A sum of squares for the Hubbard model on an infinite decorated chain of three sites per cell

The operator cᵢσ removes an electron of spin σ, with nᵢσ = c†ᵢσcᵢσ and nᵢ = nᵢ↑ + nᵢ↓. Summing over both spins, over sites 1, 2 and 3 and over the bonds 1–3, 1–4, 2–3, 2–4, h = −Σ t(c†ᵢσcⱼσ + h.c.) + Σ U nᵢ↑nᵢ↓ + Σ ε nᵢ. The number of particles is free. H is the sum of h over all shifts of the site numbers by multiples of 3. Enclose the ground-state energy per cell, e₀, for
  t = 3 on 1–3, 2–3 and 1 elsewhere; U = 4; ε = 0

Bounds are rounded outwards (lower ones down, upper ones up). Percentages come from the rounded numbers as printed.

The aim is to write the energy as a constant plus squares A†A, whose means cannot be negative. H is unchanged by complex conjugation, ↑ ↔ ↓ and shifts. Average the ground state over the group that these generate, and write ≃ between operators that then have equal means. Then h ≃ −12c†₁↑c₃↑ − 4c†₁↑c₄↑ − 12c†₂↑c₃↑ − 4c†₂↑c₄↑ + 4n₁↑n₁↓ + 4n₂↑n₂↓ + 4n₃↑n₃↓. Take
  A₁ = 2c₁↑ + 2c₂↑ − 3c₃↑ − c₄↑
    A₁†A₁ = 4n₁↑ + 4n₂↑ + 9n₃↑ + n₄↑ + (4c†₁↑c₂↑ − 6c†₁↑c₃↑ − 2c†₁↑c₄↑ − 6c†₂↑c₃↑ − 2c†₂↑c₄↑ + 3c†₃↑c₄↑ + h.c.) ≃ 5n₁↑ + 4n₂↑ + 9n₃↑ + 8c†₁↑c₂↑ − 12c†₁↑c₃↑ − 4c†₁↑c₄↑ − 12c†₂↑c₃↑ − 4c†₂↑c₄↑ + 6c†₃↑c₄↑
  A₂ = 2c†₁↑ + 2c†₂↑ + 3c†₃↑ + c†₄↑
    A₂†A₂ = 18 − 4n₁↑ − 4n₂↑ − 9n₃↑ − n₄↑ − (4c†₁↑c₂↑ + 6c†₁↑c₃↑ + 2c†₁↑c₄↑ + 6c†₂↑c₃↑ + 2c†₂↑c₄↑ + 3c†₃↑c₄↑ + h.c.) ≃ 18 − 5n₁↑ − 4n₂↑ − 9n₃↑ − 8c†₁↑c₂↑ − 12c†₁↑c₃↑ − 4c†₁↑c₄↑ − 12c†₂↑c₃↑ − 4c†₂↑c₄↑ − 6c†₃↑c₄↑
  A₃ = n₃↑n₃↓
    A₃² = n₃↑n₃↓
  A₄ = n₂↑n₂↓
    A₄² = n₂↑n₂↓
Let W = A₁†A₁ + A₂†A₂ + 8A₃² + 8A₄², and compare it with the energy term by term:
operator | coefficient in W | in 2h
c†₁↑c₃↑ | −12 − 12 = −24 | −24
c†₁↑c₄↑ | −4 − 4 = −8 | −8
c†₂↑c₃↑ | −12 − 12 = −24 | −24
c†₂↑c₄↑ | −4 − 4 = −8 | −8
n₁↑n₁↓ | 0 | 8
n₂↑n₂↓ | 8 | 8
n₃↑n₃↓ | 8 | 8
n₁↑ | 5 − 5 = 0 | 0
c†₁↑c₂↑ | 8 − 8 = 0 | 0
n₂↑ | 4 − 4 = 0 | 0
n₃↑ | 9 − 9 = 0 | 0
c†₃↑c₄↑ | 6 − 6 = 0 | 0
1 | 18 | 0
So 2h ≃ W − 18 + 8n₁↑n₁↓. As ⟨W⟩ ≥ 0 and products of n's have means in [0, 1] and the other terms in [−½, ½], e₀ ≥ −9.

For an upper bound, take the state (unnormalized; a ket lists its sites' occupations 0, ↑, ↓ or 2, and its own creation operators stand in the order of those sites, ↑ before ↓), repeated every three sites:
  3|200⟩ + 5|↑↓0⟩ + 6|↑0↓⟩ − 5|↓↑0⟩ − 6|↓0↑⟩ + 3|020⟩ + 6|0↑↓⟩ − 6|0↓↑⟩ + 6|002⟩ on sites 1, 2 and 3, with ⟨c†₁↑c₃↑⟩ = ⟨c†₁↓c₃↓⟩ = ⟨c†₂↑c₃↑⟩ = ⟨c†₂↓c₃↓⟩ = 21/62, ⟨n₁↑n₁↓⟩ = ⟨n₂↑n₂↓⟩ = 9/248, ⟨n₃↑n₃↓⟩ = 9/62
The blocks are created one after another. Between two of them, hopping has mean 0, and densities are independent. This gives −24·(21/62) = −252/31 from the hopping and 8·(9/248) + 4·(9/62) = 27/31 from the interaction. So ⟨h⟩ = −225/31 ≤ −7.2580.

Hence −9 ≤ e₀ ≤ −7.2580, a gap of 21% of the energy that the trial state gains by hopping (8.129). A ring of 6 sites gives −7.747 (uncertified).